Moment hierarchy for the spin-1/2 XXZ model in a field on the pendant-spin hyperoctagon lattice, J = (1, 1), Δ = 2, h = 1.5

Spins 1/2 with Pauli matrices X, Y, Z sit on the infinite hyperoctagon lattice with one extra site hanging from every site. Its 3D cell has eight sites (A1 to A4, B1 to B4), and A3(0,1,0) is A3 shifted by (0,1,0) cells. Each cell's ten bonds form two symmetry classes:
class 1, J₁ = 1: A1–A2, A1–A3(0,1,0), A1–A4(−1,0,−1), A2–A3, A2–A4(−1,0,0), A3–A4 (making a connected net)
class 2, J₂ = 1: A1–B1, A2–B3, A3–B2, A4–B4 (to the pendant sites, making dimers)
H = Σ J (XᵢXⱼ + YᵢYⱼ + Δ ZᵢZⱼ) − h Σ Zᵢ counts each bond once, with Δ = 2 and h = 1.5. Bound the ground-state energy per site, e.

Bounds and proved ranges are rounded outwards (lower ends down, upper ends up), and the levels in the term-by-term sum down. Gaps and percentages come from the printed numbers.

Let t₁, t₂ be the means of ⟨XX + YY⟩ over each class, z₁, z₂ those of ⟨ZZ⟩ over each class and m(A), m(B) those of ⟨Z⟩ over each letter's sites. Then e = 0.75 t₁ + 0.5 t₂ + 1.5 z₁ + z₂ − 0.75 m(A) − 0.75 m(B). Averaged over spin rotations about z, a bond has ⟨XX⟩ = ⟨YY⟩ = t/2. Let each bond take the field 0.375 |J| from an A site and 1.5 |J| from a B site. One bond splits into blocks with ZZ = −1 and 1, with levels −4, 0, 1.25, 2.75 in class 1; −2 ± √5.265625, 0.125, 3.875 in class 2. Term by term, e ≥ −(3/4) × 4 − (1/2) × 4.2947 > −5.1474.

Any state bounds e from above. These repeat a unit along the given cell vectors, perhaps with commuting or disjoint gates on top, so that interval arithmetic can evaluate them on the infinite lattice.
optimized unit | repeated by | e ≤
16 unentangled spins | (1,1,0) (1,0,1) (0,1,1) | −2.5 + 10⁻⁶
16 spins with 20 commuting gates exp(−iθSᶻSᶻ), one a bond, in local axes | (1,1,0) (1,0,1) (0,1,1) | −2.7759
one 16-site cluster | (1,1,0) (1,0,1) (0,1,1) | −2.7371
one 16-site cluster joined by two 4-site gates | (1,1,0) (1,0,1) (0,1,1) | −2.7854

The matrix ⟨P†Q⟩ over any list of operators is positive semidefinite in every state. A ground state averaged over symmetries keeps its energy, so entries can be equated under translations and 24 point operations, and many vanish or coincide by spin symmetries and time reversal. Optimizing over the remaining entries, or moments, is a semidefinite program, whose dual certificate is verified in interval arithmetic. Lists are centred on A1 and B1, with 1 included, and reach is the sum of an operator's sites' distances from the centre, in bonds. For example, with A1, A2, B1, A3(0,1,0) as sites 0 to 3, the matrix's real part includes
P \ Q | X₀ | X₁ | X₂ | iZ₀Y₂ | iZ₀Y₃
X₀ | 1 | (1/2)t₁ | (1/2)t₂ | (1/2)t₂ | (1/2)t₁
X₁ | (1/2)t₁ | 1 | ⟨X₁X₂⟩ | 0 | 0
X₂ | (1/2)t₂ | ⟨X₁X₂⟩ | 1 | −z₂ | 0
iZ₀Y₂ | (1/2)t₂ | 0 | −z₂ | 1 | ⟨X₁X₂⟩
iZ₀Y₃ | (1/2)t₁ | 0 | 0 | ⟨X₁X₂⟩ | 1

rung | operators added (how many at each centre) | moments | e ≥ | relative gap to −2.7854 | seconds
1 | X, Y, Z to reach 1 (15+6); H's own bond strings to reach 1 (12+3) | 15 | −3.0923 | 11% | <0.1
2 | X, Y, Z to reach 3 (96+42); H's own bond strings to reach 3 (39+12) | 199 | −3.0923 | 11% | 0.1
3 | other Pauli strings on bonds to reach 3 (78+24) | 319 | −2.8396 | 1.9% | 0.2
4 | products of spins two steps apart to reach 2 (135+27) | 693 | −2.8200 | 1.2% | 0.7
5 | three-spin products to reach 2 (162+0) | 949 | −2.8095 | 0.87% | 2
6 | H's own bond strings to reach 5 (93+39); other Pauli strings on bonds to reach 5 (186+78); three-spin products to reach 3 (405+81) | 2881 | −2.7982 | 0.46% | 19
Three-spin products live on connected triples.

Starting from rung 5's −2.8095, each group of operators is either dropped or extended by one shell, and the extensions' gains were used to choose rung 6:
operators | e ≥ if dropped | next reach (how many) | moments | e ≥ if extended
X, Y, Z | −2.8224 | 4 (204+96) | 1772 | −2.8062
H's own bond strings | −2.8100 | 5 (93+39) | 1473 | −2.8057
other Pauli strings on bonds | −2.8221 | 5 (186+78) | 1655 | −2.8021
products of spins two steps apart | −2.8132 | 4 (378+135) | 2608 | −2.8039
three-spin products | −2.8200 | 3 (405+81) | 1297 | −2.8014
Dropping X, Y, Z costs most, 0.0129 or 54% of that rung's gap. Of the extensions that were run, that of three-spin products gains most, 0.0081 or 34% of that rung's gap.

Rung 6 raises the −5.1474 found by hand to −2.7982, with a separate certificate that isn't printed. So −2.7982 ≤ e ≤ −2.7854, which is 0.2854 to 0.2982 below the unentangled state's −2.5. Diagonalizing 16 sites with periods (1,1,0) (1,0,1) (0,1,1) gives an uncertified −2.7908. Minimizing and maximizing a mean under rung 5 and e ≤ −2.7854 bounds it too.
symmetry-averaged mean | rung 6, uncertified | best trial state | proved range
t₁ | −0.328 | −0.305 | −0.502 to −0.189
t₂ | −0.722 | −0.661 | −1.028 to −0.481
z₁ | −0.825 | −0.843 | not run
z₂ | −0.950 | −0.962 | not run
m(A) | 0.000 | 0.000 | not run
m(B) | 0.005 | 0.000 | −0.042 to 0.180
XX on A1–B3 (2 steps) | 0.041 | not run | 0.007 to 0.107
XX on A1–A3 (2 steps) | 0.021 | not run | −0.015 to 0.083
XX on A1–B2 (3 steps) | −0.018 | not run | −0.121 to 0.063
XX on A1–A4 (3 steps) | −0.011 | not run | not run
XX on A1–B4 (4 steps) | 0.013 | not run | not run

At other values of h, rung 5 and a state with commuting gates, its repeating unit and angles chosen afresh for each row, give these bounds, beside some of the rung's uncertified means:
h | e ≥ | e ≤ | relative gap | m(A) | m(B) | XX on A1–B3
0 | −2.8081 | −2.7759 | 1.2% | 0.00 | 0.00 | 0.04
0.5 | −2.8082 | −2.7759 | 1.2% | 0.00 | 0.001 | 0.04
1 | −2.8085 | −2.7759 | 1.2% | 0.00 | 0.002 | 0.04
2 | −2.8444 | −2.7759 | 2.5% | 0.01 | 0.50 | 0.12
2.5 | −3.0541 | −2.9951 | 2.0% | 0.03 | 0.96 | 0.07
3.5 | −3.5531 | −3.4943 | 1.7% | 0.03 | 0.97 | 0.06